Stretching zero-point energy of HCCCCCN

Consider the 6 bonds of HCCCCCN, leaving out all other motion: 1 is C–C (1.219 Å, a = 1.89 Å⁻¹); 2 is C–C (1.365 Å, a = 1.83 Å⁻¹); 3 is C–C (1.225 Å, a = 1.9 Å⁻¹); 4 is C–C (1.370 Å, a = 1.84 Å⁻¹); 5 is C–N (1.166 Å, a = 2.17 Å⁻¹); 6 is C–H (1.075 Å, a = 1.87 Å⁻¹). With Δrᵢ a bond's extension and aᵢ its Morse parameter, let xᵢ = aᵢΔrᵢ ∈ ℝ, pᵢ = −i∂/∂xᵢ and yᵢ = 1 − exp(−xᵢ). Wilson's kinetic matrix and B3LYP/def2-SVP force constants, rounded and without couplings under 0.4%, give symmetric matrices g and f. In cm⁻¹, H = p·gp + y·fy, with

p·gp = 10p₁² + 9.41p₂² + 10.1p₃² + 9.51p₄² + 12.3p₅² + 63.4p₆² − 9.7p₁p₂ − 9.9p₁p₆ − 9.8(p₂p₃ + p₃p₄) − 11p₄p₅,
y·fy = 116000y₁² + 59800y₂² + 111000y₃² + 58300y₄² + 101000y₅² + 46200y₆² + 12000y₁y₂ − 5800y₁y₃ + 1400y₁y₄ − 950y₁y₅ − 1500y₁y₆ + 11000y₂y₃ − 2700y₂y₄ + 1800y₂y₅ + 9300y₃y₄ − 5300y₃y₅ + 9500y₄y₅.

Bound its lowest eigenvalue E. All claims are about this model, not about experiment.

Bounds, including any figure marked "at least", are rounded outwards (lower ones down, upper ones up); within lower bounds, ε and d·η/2 are rounded up. The percentages below come from the printed numbers.

Uncoupled, each bond would be a Morse oscillator with energy √(gᵢᵢfᵢᵢ) − gᵢᵢ/4, in all 1074.533 + 747.793 + 1056.295 + 742.225 + 1111.510 + 1695.606 = 6427.962. Since |2gᵢⱼpᵢpⱼ| ≤ ε(gᵢᵢpᵢ² + gⱼⱼpⱼ²) for ε = |gᵢⱼ|/√(gᵢᵢgⱼⱼ), and likewise for f, paying for the cross terms leaves the shares (0.303, −0.003, −0.003, −0.009, 0.491, 0.803) of the gᵢᵢ and (0.876, 0.824, 0.822, 0.848, 0.895, 0.989) of the fᵢᵢ. With a share that is negative, this way of separating the bonds gives no useful bound.

Completing a square with any vector field F(x) gives p·gp ≥ div F − F·g⁻¹F. Take F = N(y − η) for a matrix N with diagonal d, so that div F = Σdᵢ(1 − yᵢ), and put η = f⁻¹d/2. What remains is a quadratic form, and

E ≥ tr N − d·η/2 whenever f − Nᵀg⁻¹N ⪰ 0.

For N = diag(495.7, 195.1, 289, 200, 652.5, 1510) that matrix has the pivots 71900, 47500, 78800, 43100, 22100, 4.56, and E ≥ 3342.3 − 14.41. The choice N = √(gf) makes the matrix vanish. Its trace is half the sum of the harmonic frequencies 638.3, 1222.0, 2151.1, 2295.3, 2371.3, 3471.2, which before their rounding is at least 6074.59. It has d = (1033.20, 638.17, 982.75, 634.03, 1079.83, 1706.62) and η = (0.00444, 0.00453, 0.00424, 0.00473, 0.00522, 0.0185), whose unrounded values give d·η/2 ≤ 25.96.

From above, take the product of exp(−bᵢ(1 − mᵢ)xᵢ + bᵢyᵢ), with b = (107.7, 79.72, 104.8, 78.3, 90.62, 26.99) and means ⟨y⟩ = m = (0.00458, 0.00545, 0.00451, 0.00566, 0.00534, 0.0186). Its energy is 3200.14 (kinetic) + 3200.71 (variances) + 27.90 (m·fm). Ritz's method multiplies it by polynomials in y. Each distance below is to the best opposite bound, 6048.63 or 6051.3, relative to the anharmonic correction 25.96.

method | bound | distance | time
N diagonal | ≥ 3327.89 | 10500% | 30 ms
N on bonds that meet (16 entries) | ≥ 5755.6 | 1140% | 50 ms
N full (36 entries) | ≥ 6048.63 | 10% | 20 ms
degree 0 (1 function) | ≤ 6428.8 | 1460% | 50 ms
degree 2 (28 functions) | ≤ 6127.7 | 305% | 50 ms
degree 4 (210 functions) | ≤ 6069.7 | 81% | 70 ms
degree 6 (924 functions) | ≤ 6055.3 | 26% | 90 ms
degree 8 (3003 functions) | ≤ 6051.3 | 10% | 200 ms

So 6048.63 ≤ E ≤ 6051.3 for HCCCCCN, and the uncoupled value is too high by at least 370.

Forcing some entries of N to zero, and maximizing its trace again, shows what the 5 kinds of pair with the largest |NᵢⱼNⱼᵢ| are worth; the loss is the fall in the lower bound. Couplings are relative to the geometric mean of the diagonal, and the correlation of the y's is the Ritz state's.

pairs | bonds | in g | in f | correlation | loss
(3,4) | C–C, C–C | −0.500 | 0.058 | −0.332 | 400
(2,3) | C–C, C–C | −0.503 | 0.068 | −0.337 | 400
(4,5) | C–C, C–N | −0.509 | 0.062 | −0.318 | 410
(1,2) | C–C, C–C | −0.500 | 0.072 | −0.323 | 390
(1,6) | C–C, C–H | −0.197 | −0.010 | −0.094 | 230

For other masses, recalculate the full N, and the Ritz value at degree 8 with b and m adapted to the new g. A deuteron on bond 6 makes g₆₆ = 34.18 and 5590.2 ≤ E ≤ 5593.1.

Gaps and ratios use the printed bounds unless stated. Intermediate decimals and uncertified values are each rounded from full precision. The final lower bound is that of the full N, kept to eight decimals.